Spin-polarized electrons in the n = 0 Landau level at ν = 3/5 with Rytova–Keldysh repulsion: bounds in the thermodynamic limit

Spin-polarized electrons are restricted to the n = 0 Landau level of the infinite plane, at filling ν = 3/5. In units of the magnetic length ℓ and e²/ℓ, the potential's Fourier transform is 2πf(q)/q with f = 1/(1 + 5 q), the level's form factor is F(q) exp(−q²/4) with F = 1, and a uniform background cancels the q = 0 term. Bound e, the least energy per particle of a translation-invariant state.

Bounds are rounded outwards (lower ones down, upper ones up). Gaps come from the printed numbers.

A full level has the exchange energy −X, with X = ½∫ f F² exp(−q²/2) dq ≈ 0.187189 (rounded up), and uniform Hartree–Fock has e₀ = −νX ≈ −0.11231. Fourier components b_G of the local filling add Σ b_G² U(G)/(2ν), where U is the direct minus the exchange potential. These periodic states (the crystals are triangular), averaged over translations, bound e from above. Each shows its first shells with |b_G| > 0.002, with U at the unrounded G, and r collects the other shells and the rounding.
Stripes of wave number 1.3, G ≈ 1.30, 2.60, 3.90: e₀ + (5/6)·[2·0.303²·(−0.274) + 2·0.094²·(−0.233) + 2·0.062²·(−0.181) + r] ≤ −0.160, with r ≈ −0.0025.
Hole crystal, G ≈ 1.70, 2.95, 3.41: e₀ + (5/6)·[6·0.193²·(−0.275) + 6·0.048²·(−0.217) + 6·0.018²·(−0.198) + r] ≤ −0.16651, with r ≈ −0.0002.
Two-hole bubbles, G ≈ 1.20, 2.09, 2.41: e₀ + (5/6)·[6·0.177²·(−0.267) + 6·0.012²·(−0.259) + 6·0.042²·(−0.243) + r] ≤ −0.163, with r ≈ −0.008.
Three-hole bubbles, G ≈ 0.98, 1.70, 1.97: e₀ + (5/6)·[6·0.174²·(−0.233) + 6·0.019²·(−0.275) + 6·0.047²·(−0.265) + r] ≤ −0.158, with r ≈ −0.009.

The pair projector on relative angular momentum m has the Fourier transform 4π L_m(q²) exp(−q²/2), with Laguerre's L_m. A positive-definite interaction costs at least its Hartree energy less its self-energy, which for that projector is ν − (−1)^m per particle. Pairs with even m don't occur, so their energies can be changed freely, and the others can be lowered. So add any pair energies w_m with w_m ≤ 0 for odd m and P(q) = f F² + 2q Σ w_m L_m(q²) ≥ 0 for q ≥ 0. As hole pairs can't be negative, the number of pairs per particle at each odd m is also at least 2(2ν − 1)/ν = 2/3. Then e ≥ −X − (2/5) Σ_even w_m + (14/15) Σ_odd w_m.
With w₀, …, w₂ = −0.045, −0.008, 0, Σ w_m L_m(x) = −0.053 + 0.008 x, at x = q². An exact root count shows P ≥ 0, with a local minimum of 0.0025 at q ≈ 1.80. So e ≥ −0.187189 + (−2/5)·(−0.045) + (14/15)·(−0.008) ≥ −0.17666.

The table gives the best such bound, with w_m to six places, as more m are used, so its rows are separate certificates that can beat the more coarsely rounded working above. It also describes the dual optimum (uncertified): the rings where P = 0, which carry all its structure factor, and its pairs per particle in each channel, which would be 6/5 without correlations.
m ≤ | e ≥ | gap | first rings, q | pairs, m = 1, 3, … | time
0 | −0.18719 | 38% | – | – | 50 ms
2 | −0.17638 | 18% | 1.82 | 0.67 | 80 ms
4 | −0.17554 | 17% | 1.71, 3.01 | 0.67, 1.26 | 0.1 s
6 | −0.17554 | 17% | 1.72, 3.01 | 0.67, 1.26, 2.48 | 90 ms
8 | −0.17554 | 17% | 1.71, 3.01 | 0.67, 1.26, 2.46, 0.67 | 0.1 s
12 | −0.17541 | 16% | 1.68, 2.52, 3.18 | 0.67, 1.35, 2.10, 0.73 | 0.1 s
20 | −0.17541 | 16% | 1.68, 2.50, 3.17 | 0.67, 1.35, 2.10, 0.73 | 0.4 s
32 | −0.17540 | 16% | 1.68, 2.35, 2.75 | 0.67, 1.36, 2.08, 0.74 | 0.8 s
So −0.17540 ≤ e ≤ −0.16651, with the lower bound from the row m ≤ 32, whose own certificate isn't printed. Gaps are shares of e₀ − (−0.16651) = 0.0542, and include the trial state's error.

Other fillings, with m ≤ 20:
ν | e ≥ | e ≤ | best state tried
1/6 | −0.14298 | −0.13778 | electron crystal
1/4 | −0.15600 | −0.14765 | electron crystal
1/3 | −0.16461 | −0.15319 | electron crystal
2/5 | −0.16952 | −0.15617 | electron crystal
1/2 | −0.17502 | −0.15973 | electron crystal